How low can the lattice energy of rigid-ion CsNbP₂ be, over all crystal structures?

Ions are modelled as classical hard spheres with central point charges: Cs⁺ of radius 1.7 Å, Nb⁵⁺ of radius 0.65 Å and P³⁻ of radius 2.1 Å. Two ions that don't overlap have the energy Z_i Z_j/r, with r in Å, so the unit is e²/(4πε₀ Å), about 14.4 eV. The radii only define a model, which needn't reproduce a real compound. Bound E₀, the infimum of the Ewald energy per formula unit over all periodic arrangements with the composition CsNbP₂, at any density and with any cell.

Bounds are rounded outwards (lower ones down, upper ones up). Gaps come from the printed bounds.

Onsager spreads each charge over its ion's surface. By Newton's theorem no pair energy changes, and the total with the self-energies Z²/(2R) is a nonnegative field energy. So E₀ ≥ −(1/1.7 + 25/0.65 + 18/2.1)/2 ≈ −(0.5882 + 38.4615 + 8.5714)/2 ≥ −23.9. Shells of like sign may overlap, since that only lowers their repulsion. So the cations' shells can grow by δ if the anions' shrink by δ. The best δ solves 1/(1.7 + δ)² + 25/(0.65 + δ)² = 18/(2.1 − δ)², and δ = 0.84 gives E₀ ≥ −(1/2.54 + 25/1.49 + 18/1.26)/2 ≈ −(0.3937 + 16.7785 + 14.2857)/2 ≥ −15.73.

The contact distances are Cs–Cs 3.4, Cs–Nb 2.35, Cs–P 3.8, Nb–Nb 1.3, Nb–P 2.75, P–P 4.2, and the radius ratios are 0.81 and 0.31. Each structure type (or its antitype) below has its free parameters tuned within a range and is shrunk until ions touch. Only the nearest shells are listed.
type | P around Cs | P around Nb | touching, to 0.5% | volume (Å³) | E, at most
α-NaFeO₂ (c/a = 6.63) | 6 at 3.82, 6 at 5.68 | 6 at 2.97, 6 at 5.16 | Cs–P, P–P | 143 | −11.64
chalcopyrite (c/a = 1.5) | 4 at 3.80, 4 at 5.34 | 4 at 2.97, 4 at 5.84 | Cs–P | 219 | −11.17
γ-LiFeO₂ (c/a = 1.84) | 4 at 3.80, 2 at 4.13 | 2 at 2.75, 4 at 3.80 | Cs–P, Nb–P | 192 | −11.04
The first is R-3m (hexagonal axes) with a = 4.211 and c/a = 6.63, Cs at (0, 0, 0), Nb at (0, 0, 1/2), P at (0, 0, 0.228).
The α-NaFeO₂ type lies 4.09 above the better smearing bound. Overlapping shells account (from unrounded values) for 0.5% (Cs–Cs), and field energy for the rest.

More generally, replace each pair energy by a smooth h_ij(r) that is no larger beyond contact. If the matrix of Fourier transforms ĥ_ij(k) is positive semidefinite, the sum of h over all pairs and self-pairs is a sum of squares over k, so E₀ ≥ −[h_CsCs(0) + h_NbNb(0) + 2h_PP(0)]/2. A semidefinite program takes h_ij as a Gaussian-smoothed pair energy plus a polynomial in r² times a Gaussian, and interval arithmetic verifies it. Its dual is the relaxed optimum, a set of neighbour shells (uncertified, and counted only above 0.02 neighbours) that no crystal need have. Gaps are relative to the best lattice energy found.
method | P touching Cs | P touching Nb | h_CsCs(0), h_NbNb(0), h_PP(0) | lower bound | gap | seconds (per Gaussian width)
ionic radii | – | – | 0.588, 38.462, 4.286 | −23.9 | 105% | –
shifted radii | – | – | 0.394, 16.779, 7.143 | −15.73 | 35% | –
degree 3 | 0.64 | 6.94 | 0.340, 12.377, 7.178 | −13.54 | 16% | 1.9
degree 7 | 1.03 | 6.1 | 0.324, 12.174, 6.886 | −13.14 | 13% | 2.6
degree 15 | 1.07 | 6.01 | 0.321, 12.157, 6.862 | −13.11 | 13% | 5.8
degree 23 | 1.07 | 6.01 | 0.321, 12.156, 6.862 | −13.11 | 13% | 8.1
So −13.11 ≤ E₀ ≤ −11.64.

nearest shells | relaxed optimum | α-NaFeO₂ type
Cs around Cs | 3.16 at 6.69, 6.51 at 9.97 | 6 at 4.21, 6 at 7.29
Nb around Cs | 1.34 at 5.66, 2.05 at 8.86 | 6 at 5.25, 6 at 6.73
P around Cs | 1.07 at 3.80, 2.14 at 6.39 | 6 at 3.82, 6 at 5.68
Nb around Nb | 11 at 4.65, 3.03 at 5.63 | 6 at 4.21, 6 at 7.29
P around Nb | 6.01 at 2.75, 17.8 at 5.29 | 6 at 2.97, 6 at 5.16
P around P | 12.8 at 4.20, 9.98 at 6.35 | 9 at 4.20–4.21, 3 at 5.95
Without the hard cores between like charges, the bound falls to −14.05, and the optimum has P–P pairs at 3.31.